Counting the levels of ClLi¹⁹⁺ under −18 at R = 1

An electron in ℝ³ has H = −½Δ − 17/r_A − 3/r_B in atomic units, with A and B fixed 1 apart. How many states, not counting spin, lie below E = −18?

Intervals for energies are rounded outwards (lower ends down, upper ends up). The percentage comes from the printed numbers.

The united atom, of charge 20, has n < 10/3 there, or 1 + 4 + 9 = 14 states. The classical phase space holds 10.3. None of this is a proof.

With ξ = r_A+r_B, η = r_B−r_A and axial angular momentum ±m, 2r_Ar_B(H + 18) splits into
X = −∂(ξ²−1)∂ + m²/(ξ²−1) + 9(ξ²−1) − 20ξ and Y = −∂(1−η²)∂ + m²/(1−η²) + 9(1−η²) − 14η.
Its positive prefactor keeps the number of negative directions, so each pair of eigenvalues with αᵢ + βⱼ < 0 is one level under −18, whose united-atom name has l = j+m and n = i+l+1. On Laguerre and Legendre series X and Y are diagonal plus squares. Dropping all squares gives αᵢ ≥ 6(2i+m+1) − m²/4 − 250/9 and βⱼ ≥ l(l+1) − 14. Keeping the squares among the first N and L coefficients raises these floors, and setting the other coefficients to zero gives ceilings. That brackets the number of levels at each m:
N | L | m=0 | m=1 | m=2 | m≥3 | states | time
0 | 0 | 0–14 | 0–10 | 0–5 | 0–2 | 0–48 | 1 ms
2 | 3 | 4–11 | 1–4 | 1 | 0 | 8–21 | 6 ms
3 | 5 | 5–7 | 3 | 1 | 0 | 13–15 | 9 ms
4 | 7 | 6 | 3 | 1 | 0 | 14 | 10 ms

Here are the eigenvalues, each certified to a unit in its last place, and the last β with which each α has a negative sum. All of them grow with m, so the first empty m ends the list.
m = 0: α = −16.901, −6.956, 6.798, 23.371, …; β = −6.806, 6.085, 14.168, 18.329, …. −16.901 pairs up to 14.168 (1sσ to 3dσ); −6.956 pairs up to 6.085 (2sσ, 3pσ); 6.798 pairs up to −6.806 (3sσ).
m = 1: α = −13.2, −1.0, 14.3, …; β = 0.6, 11.7, 18.7, …. −13.2 pairs up to 11.7 (2pπ, 3dπ); −1.0 pairs up to 0.6 (3pπ).
m = 2: α = −9.2, 4.9, …; β = 8.3, 18.1, …. −9.2 pairs up to 8.3 (3dδ).
m = 3: α = −4.9, …; β = 16.6, …. No sum is negative.
That makes exactly 6 + 2×(3 + 1) = 14 states.

The last level in is 3sσ, in [−18.0060, −18.0059], and the first out is 4fσ, in [−15.5738, −15.5737]. Phase space was 26% too low.

At R = 0.5, X's last terms become 2.25(ξ²−1) − 10ξ, and Y's 2.25(1−η²) − 7η.
m = 0: α = −10.7, −5.6, 2.2, 12.2, …; β = −2.9, 4.1, 8.2, 13.6, …. −10.7 pairs up to 8.2 (1sσ to 3dσ); −5.6 pairs up to 4.1 (2sσ, 3pσ); 2.2 pairs up to −2.9 (3sσ).
m = 1: α = −9.7, −2.6, 6.5, …; β = 1.5, 7.7, 13.6, …. −9.7 pairs up to 7.7 (2pπ, 3dπ); −2.6 pairs up to 1.5 (3pπ).
m = 2: α = −8.3, 0.3, …; β = 6.7, 13.5, …. −8.3 pairs up to 6.7 (3dδ).
m = 3: α = −6.7, …; β = 13.3, …. No sum is negative.
That makes exactly 6 + 2×(3 + 1) = 14 states.

At R = 2, X's last terms become 36(ξ²−1) − 40ξ, and Y's 36(1−η²) − 28η.
m = 0: α = −30.59, −9.03, 16.58, …; β = −14.74, 10.05, 30.42, 35.82, …. −30.59 pairs up to 30.42 (1sσ to 3dσ); −9.03 pairs up to −14.74 (2sσ).
m = 1: α = −20.9, 2.8, …; β = −1.4, 21.4, …. −20.9 pairs up to −1.4 (2pπ).
m = 2: α = −11.1, …; β = 12.1, …. No sum is negative.
That makes exactly 4 + 2×(1) = 6 states. From R = 1, the list loses 3dδ, 3dπ, 3pπ, 3pσ and 3sσ.